Local energies of the spin-3/2 XXZ chain with single-ion anisotropy

Each site n ∈ ℤ has a spin Sₙ of length 3/2 (ħ = 1), and

H = Σₙ [SˣₙSˣₙ₊₁ + SʸₙSʸₙ₊₁ + 0.25 SᶻₙSᶻₙ₊₁ − 0.5 (Sᶻₙ)²].

Bound the ground-state energy per site, e, by Barta's inequality with Jastrow functions.

Bounds are rounded outwards (lower ones down, upper ones and ⟨H⟩ up). Gaps come from the printed bounds.

Turning S₁, S₃, … by π about z leaves no positive off-diagonal element. The ground state is then nonnegative, so for any ψ > 0, e is an average of the local energy Hψ/ψ per site over configurations, and at least its minimum. For spins of length s and z component m, put ψ = φ Π √binomial(2s, s + m). A step from m to m ± 1 then contributes s ∓ m in place of a square root. Single and double arrows are m = ±½ and ±3/2.

For φ = 1 the local energy is −0.5625 on the repeated pattern ⇑, −2.0625 on ↑, −1.9375 on ⇑↑, −3.8125 on ⇑↓, −6.1875 on ⇑⇓, −4.3125 on ⇑⇑⇓ and −191/48 on ⇑↑⇓, and a search of all patterns finds nothing lower than −6.1875.

For φ = Πₙ u^((Sᶻₙ)²), lowering Sᶻₙ and raising Sᶻₙ₊₁ multiplies φ by u^(−2Sᶻₙ + 2Sᶻₙ₊₁ + 2) (with the values before the move).

pattern | local energy | at u = 5/4
⇑ | −0.5625 | −0.5625
↑ | −0.0625 − 2u² | −3.1875
⇑↑ | −1.9375 | −1.9375
⇑↓ | −0.8125 − 3u⁻² | −2.7325
⇑⇓ | −1.6875 − 4.5u⁻⁴ | −3.5307
↑↓ | −2.1875 − 0.5u⁴ | −3.4082
↑↑↓ | −71/48 − (2/3)u² − (1/3)u⁴ | −3.3346

Each piece of the local energy depends on at most two consecutive spins, so a configuration is a path through overlapping words, and the lowest is a cycle. The table shows a few, including the lowest from a search of them all, the pattern ⇑⇓, so e ≥ −3.5307.

For φ = Πₙ u^((Sᶻₙ)²) v^(2 SᶻₙSᶻₙ₊₁), lowering Sᶻₙ and raising Sᶻₙ₊₁ multiplies φ by u^(−2Sᶻₙ + 2Sᶻₙ₊₁ + 2) v^(−2Sᶻₙ₋₁ + 2Sᶻₙ − 2Sᶻₙ₊₁ + 2Sᶻₙ₊₂ − 2).

pattern | local energy | at u = 14/13, v = 11/12
⇑ | −0.5625 | −0.5625
↑ | −0.0625 − 2u²v⁻² | −2.8229
⇑↑ | −0.4375 − 1.5v² | −1.6979
⇑↓ | −0.8125 − 3u⁻²v⁶ | −2.3472
⇑⇓ | −1.6875 − 4.5u⁻⁴v¹⁰ | −3.0890
⇑⇑⇓⇓ | −1.125 − 2.25u⁻⁴v⁻² | −3.1158
↑↑↓↓ | −0.125 − v⁻² − u²v⁻² − 0.25u⁴v⁻² | −3.0955

With words of four spins, the search finds no cycle below the pattern ⇑⇑⇓⇓, so e ≥ −3.1158.

A matrix-product state of bond dimension 32 gives e ≤ −2.89599. Each row below optimizes one factor for every product of z components of its type and of even degree. The factors printed above were simplified, so a row of the same type can do better. A gap is the distance to −2.89599 as a fraction of that bound's depth below the infinite-temperature energy of −0.625.

products | factors | e ≥ | gap | some lowest patterns | ⟨H⟩ in ψ | time
one site | 1 | −3.459 | 25% | ⇑⇓, ↑↓ | −2.556 | 0.01 s
pairs, distance ≤ 1 | 2 | −3.097 | 8.9% | ⇑⇓, ⇑⇑⇓⇓, ↑↑↓↓ | −2.816 | 0.01 s
pairs, distance ≤ 2 | 3 | −3.097 | 8.9% | ⇑⇓, ⇑⇑⇓⇓, ↑↑↓↓ | −2.811 | 0.02 s
pairs, distance ≤ 3 | 4 | −3.043 | 6.5% | ⇑⇓, ↑↑↓↓, ⇑⇑⇓⇓⇑⇓ | not computed | 0.4 s
degree ≤ 4, distance ≤ 2 | 12 | −2.995 | 4.4% | ⇑⇓, ↑↓, ⇑⇑⇓⇓ | −2.841 | 0.6 s
degree ≤ 4, distance ≤ 3 | 23 | −2.953 | 2.5% | ⇑⇓, ↑↓, ⇑⇑⇑⇓⇓⇓ | not computed | 8 s

So local energies and that state give −2.953 ≤ e ≤ −2.89599. The lower bound comes from the optimized factors of the row “degree ≤ 4, distance ≤ 3”, by a separate certificate that is not printed. For comparison, locally translation-invariant density matrices on four spins give e ≥ −2.986 (0.2 s), a gap of 0.09001, which is 1.6 times wider than the 0.05701 of local energies.